A separable force with a repulsive part

An s wave u(r), with u(0) = 0, has the energy ∫u′² − g(∫Au)² + h(∫Bu)², where A = e^(−r/2), B = e^(−4r), g = 36 and h = 12. Enclose its lowest energy E₀.

Bounds are rounded outwards (lower ones down, upper ones up), and the test's values are rounded towards 1. Gaps and percentages come from the rounded numbers as printed.

Dropping both positive terms, E₀ ≥ −g∫A² = −36(1) = −36. To keep the kinetic energy, let [·, ·] be the form of the inverse of κ² − d²/dr², so that [e^(−ar), e^(−br)] = 1/((a + b)(a + κ)(b + κ)). By Cauchy–Schwarz, E₀ ≥ −κ² exactly when g([A, A] − [A, B]²/(1/h + [B, B])) ≤ 1.

Without the repulsion, κ = 6 passes, as g[A, A] = 36(4/169) = 144/169 ≤ 1. So E₀ ≥ −36.

At κ = 11/2, [A, A] = 1/36, [A, B] = 2/513 and [B, B] = 1/722. The test gives 36(1/36 − (2/513)²/(367/4332)) ≤ 0.9936, so E₀ ≥ −121/4.

At κ = 16/3, [A, A] = 36/1225, [A, B] = 1/245 and [B, B] = 9/6272. The test gives 36(36/1225 − (1/245)²/(1595/18816)) ≥ 1.05, so E₀ < −256/9.

So −30.25 ≤ E₀ ≤ −28.44, a gap of 6.0% of the binding energy. Numerically (uncertified) E₀ ≈ −30.036. On the same scale the lower bounds −36.00, −36.00 and −30.25 miss it by 20%, 20% and 0.71%, and the upper by 5.3%.